Three spinless fermions in a tilted box with two barriers, in one dimension

Three spinless fermions (ħ = m = 1) move in the continuum between hard walls at x = ±4, in the potential v(x) = 0.5χ[−1.75, −1.25] + 0.1x + χ[1, 2], where χ is 1 on its interval and 0 elsewhere. They have the Gaussian repulsion w(r) = 4 exp(−r²). E is the lowest level, and E′ the second level.

Bounds, including those on one-particle levels and Onsager's cost, are rounded outwards (lower ones down, upper ones up). Tabulated gaps come from the printed numbers.

The lowest one-particle levels are:
orbital | free wavenumber | energy to first order in v | certified at least
1 | (1/8)π | 0.077 + 0.215 | 0.095
2 | (1/4)π | 0.308 + 0.257 | 0.480
3 | (3/8)π | 0.694 + 0.038 | 0.886
4 | (1/2)π | 1.234 + 0.156 | 1.364
5 | (5/8)π | 1.928 + 0.235 | 2.181
Dropping w gives E ≥ 0.095 + 0.480 + 0.886 = 1.461.

Onsager: w is positive definite, so the three particles with countercharges 0.7, 0.7 and 0.6 at −2.75, −0.25 and 2.5 have energy ≥ 0, self-terms included. In place of their repulsion, v gains 0.7w(|x + 2.75|) + 0.7w(|x + 0.25|) + 0.6w(|x − 2.5|), at a cost of ½(3 + 0.7² + 0.7² + 0.6²)w(0) + 0.49w(2.5) + 0.42w(2.75) + 0.42w(5.25) ≤ 8.685. The new levels give E ≥ 1.998 + 2.264 + 2.875 − 8.685 = −1.548, worse than dropping w.

A preliminary trial state gives E ≤ 1.83. Bazley's inequality w ≥ P[P(w + c)⁻¹P]⁻¹P − c holds for any projection P and shift c > 0. If P keeps the orbital products with energy under the cutoff 1.83 + 3c, all others stay at or above 1.83, and a finite matrix gives the bound. Projected singly, the pairs in the orbitals (1,2,3), even or odd under exchange, would trade means for harmonic means:
pair | number | ⟨w⟩ | 1/⟨1/(w + 0.02)⟩ − 0.02
(1,2) odd | 1 | 1.123 − 0.847 ≈ 0.276 | 0.018
(1,3) odd | 1 | 0.292 − 0.177 ≈ 0.115 | 0.005
(2,3) odd | 1 | 0.461 − 0.286 ≈ 0.175 | 0.008
First order is about 1.461 + 0.276 + 0.115 + 0.175 ≈ 2.027. The cutoff 1.89 keeps one state and gives 1.498. The best trial state's main configurations in the first eight orbitals have these uncertified weights.
orbitals | energy | in that matrix's lowest state | in the best trial state
(1,2,3) | 0.095 + 0.480 + 0.886 = 1.461 | 1.0000 | 0.8974
(1,2,4) | 0.095 + 0.480 + 1.364 = 1.939 | left out | 0.0534
(2,3,4) | 0.480 + 0.886 + 1.364 = 2.730 | left out | 0.0211
(1,3,4) | 0.095 + 0.886 + 1.364 = 2.345 | left out | 0.0053
(2,3,5) | 0.480 + 0.886 + 2.181 = 3.547 | left out | 0.0053
(1,2,5) | 0.095 + 0.480 + 2.181 = 2.756 | left out | 0.0047
(3,4,5) | 0.886 + 1.364 + 2.181 = 4.431 | left out | 0.0041
all others | – | under 0.0005 | 0.0087

Rayleigh–Ritz gives upper bounds, and gaps are relative to w's effect, 0.360.
c | cutoff | states | lower | upper | gap | time
0.02 | 1.89 | 1 | 1.49 | 2.03 | 150% | 60 ms
0.3 | 2.73 | 3 | 1.65 | 1.95 | 83% | 70 ms
0.7 | 3.93 | 10 | 1.75 | 1.87 | 33% | 70 ms
1.5 | 6.33 | 28 | 1.809 | 1.827 | 5.0% | 70 ms
3 | 10.83 | 80 | 1.82038 | 1.82089 | 0.14% | 70 ms
7 | 22.83 | 306 | 1.820697 | 1.820733 | 0.010% | 0.16 s
15 | 46.83 | 1020 | 1.820706 | 1.820728 | 0.0061% | 0.92 s
At the fixed cutoff 22.83, c = 0.35 gives 1.820610, c = 3.5 gives 1.820687, c = 7 gives 1.820697 and c = 7.7 gives only the omitted states' 22.83 − 3 × 7.7 = −0.27. Altogether 1.820706 ≤ E ≤ 1.820728. Even without w, the enclosures of the orbital energies would leave a gap of 2.6×10⁻⁵.

The same method encloses the other states.
state | bound without w | main orbitals and weight | lower | upper | minus E
second level | 1.939 | (1,2,4), 49% | 2.771474 | 2.771509 | [0.950746, 0.950803]
third level | 2.345 | (1,3,4), 52% | 3.102518 | 3.102546 | [1.281790, 1.281840]

Other repulsions give:
w | E | E′ − E
0.4 exp(−r²) | [1.51580, 1.51584] | [0.54569, 0.54577]
exp(−r²) | [1.58435, 1.58438] | [0.64344, 0.64351]
2 exp(−r²) | [1.67843, 1.67846] | [0.78030, 0.78037]
6 exp(−r²) | [1.92744, 1.92747] | [1.04432, 1.04440]